Order of two Bloch levels at Γ in a square lattice with plane group p4mm

A particle in the infinite continuum has H = −∇² + V, with

V = 0.6 C₁
C₁ = cos 2x cos y + cos x cos 2y

Lengths are in units of a/2π and energies of (2πħ/a)²/2m, for a square of side a. Reciprocal vectors G = (h, j) have integer entries, and |G|² = h² + j².

At Bloch vector k = (0, 0), sector A is even under (x, y) → (x, −y), and odd under (−x, y). Sector B is even under (−x, y), and odd under (−y, −x). Bound their lowest levels, E_A and E_B, and Δ = E_B − E_A.

Bounds are rounded outwards (lower ones down, upper ones up). Percentages and bounds on Δ come from the printed numbers.

Term by term, V ≥ v = −(0.6×2) = −1.2.

Sector A has symmetrized waves of kinetic energy 1, 2, 4, …, of which nine are needed.

function | kinetic energy t | mean square
f₁ = sin x | 1 | 1/2
f₂ = sin x cos y | 2 | 1/4
f₃ = sin 2x cos y | 5 | 1/4
f₄ = sin x cos 2y | 5 | 1/4
f₅ = sin 2x cos 2y | 8 | 1/4
f₆ = sin 3x | 9 | 1/2
f₇ = sin 3x cos y | 10 | 1/4
f₈ = sin 3x cos 2y | 13 | 1/4
f₉ = sin 2x cos 3y | 13 | 1/4

C₁f₁ = −(1/2) f₂ + (1/2) f₅ + (1/2) f₇
Vf₁ = −0.3 f₂ + 0.3 f₅ + 0.3 f₇
C₁f₂ = −(1/4) f₁ + (1/4) f₃ − (1/4) f₄ + (1/4) f₆ + (1/4) f₈ + (1/4) f₉
Vf₂ = −0.15 f₁ + 0.15 f₃ − 0.15 f₄ + 0.15 f₆ + 0.15 f₈ + 0.15 f₉

So f₁ has energy θ = 1, and squared couplings (after normalization) w₂ = 0.3²/2 = 0.045, w₅ = 0.3²/2 = 0.045 and w₇ = 0.3²/2 = 0.045. Orthogonal to f₁ and f₂, H ≥ t + v ≥ 4 − 1.2 = 2.8. So E = 0.942 is a lower bound if the Schur complement of H − E on f₁ and f₂ is nonnegative. Each other function lowers that by at most the product of its couplings over t + v − E, which leaves 1/2 × [[a, b], [b, c]], with
a = 0.058 − 0.045/5.858 − 0.045/7.858 ≥ 0.0445
c = 0.529 − 0.0225/2.858 − 0.0225/6.858 − 0.0225/10.858 ≥ 0.5157
b = −0.15
As a > 0 and ac ≥ b², E_A ≥ 0.942. From above, f₁ + u f₂ has energy (1 − 0.3 u + u²)/(1 + 0.5 u²), and u = 0.29 gives E_A ≤ 0.957.

Sector B starts at t = 1, 4, 5, …, of which six are needed.

function | t | mean square
g₁ = cos x − cos y | 1 | 1
g₂ = cos 2x − cos 2y | 4 | 1
g₃ = cos 2x cos y − cos x cos 2y | 5 | 1/2
g₄ = cos 3x cos y − cos x cos 3y | 10 | 1/2
g₅ = cos 3x cos 2y − cos 2x cos 3y | 13 | 1/2
g₆ = cos 4x cos y − cos x cos 4y | 17 | 1/2

C₁g₁ = −(1/2) g₂ + (1/2) g₄
Vg₁ = −0.3 g₂ + 0.3 g₄
C₁g₂ = −(1/2) g₁ − (1/2) g₃ + (1/2) g₅ + (1/2) g₆
Vg₂ = −0.3 g₁ − 0.3 g₃ + 0.3 g₅ + 0.3 g₆

Here θ = 1, and w₂ = 0.3² = 0.09 and w₄ = 0.3²/2 = 0.045. Keeping g₁ and g₂, with E = 0.9643 below 5 − 1.2:
a = 0.0357 − 0.045/7.8357 ≥ 0.02995
c = 3.0357 − 0.045/2.8357 − 0.045/10.8357 − 0.045/14.8357 ≥ 3.01264
b = −0.3
As a > 0 and ac ≥ b², E_B ≥ 0.9643. From above, g₁ + u g₂ has energy (1 − 0.6 u + 4 u²)/(1 + u²), and u = 0.099 gives E_B ≤ 0.9703.

So far 0.0073 ≤ Δ ≤ 0.0283, which already puts A lower. Now let P project on a sector's n functions of least kinetic energy, listed above or not. Ritz's upper bound ignores the rest. Schur's lower bound keeps the couplings to them, but lowers V to −1.2 among them. Aronszajn's lowers W = V + 1.2 ≥ 0 to WP(PWP)⁻¹PW, and also bounds the second level, which Temple's inequality needs.

sector | n | Ritz (upper) | Schur | Aronszajn | Temple | (upper − best lower)/splitting | time
A | 1 | 1.00 | 0.66 | 0.68 | −0.01 | 1602% | 3 ms
A | 3 | 0.957 | 0.942 | 0.943 | 0.869 | 70% | 3 ms
A | 7 | 0.9502 | 0.9444 | 0.9445 | 0.9079 | 29% | 3 ms
A | 17 | 0.9452141 | 0.9452089 | 0.9452089 | 0.9451041 | 0.026% | 4 ms
A | 40 | 0.94520922 | 0.94520921 | 0.94520921 | 0.94520921 | 5.0×10⁻⁵% | 6 ms
B | 1 | 1.000 | 0.945 | 0.948 | 0.929 | 260% | 3 ms
B | 3 | 0.9702 | 0.9644 | 0.9644 | 0.9550 | 29% | 3 ms
B | 7 | 0.965204 | 0.965180 | 0.965180 | 0.965085 | 0.12% | 3 ms
B | 16 | 0.96518250 | 0.96518249 | 0.96518249 | 0.96518248 | 5.0×10⁻⁵% | 4 ms

Hence 0.01997327 ≤ Δ ≤ 0.01997329, and A is lower. Among all the levels at this k (uncertified), E_A is shared by bands 3 and 4 and E_B is band 5.

First-order perturbation theory gives Δ = 0, missing the splitting. Second order gives 1 − 0.045/1 − 0.045/7 − 0.045/9 ≈ 0.94357 for A, which is provably too low, by about 8.2% of |Δ|. For B it gives 1 − 0.09/3 − 0.045/9 ≈ 0.96500, which is provably too low, by about 0.91% of |Δ|.

Against E_B ≈ 0.96518249, at n = 7 the Ritz value, 0.96520359, is 0.00002110 too high and the Schur bound, 0.96518085, is 0.00000164 too low. The omitted part of the state has mean kinetic energy 18 and mean potential −0.01 (uncertified), where the bound assumes −1.2. Giving every omitted function the least of their kinetic energies, 17, makes the Schur bound 0.96517959, which multiplies its error by 1.8.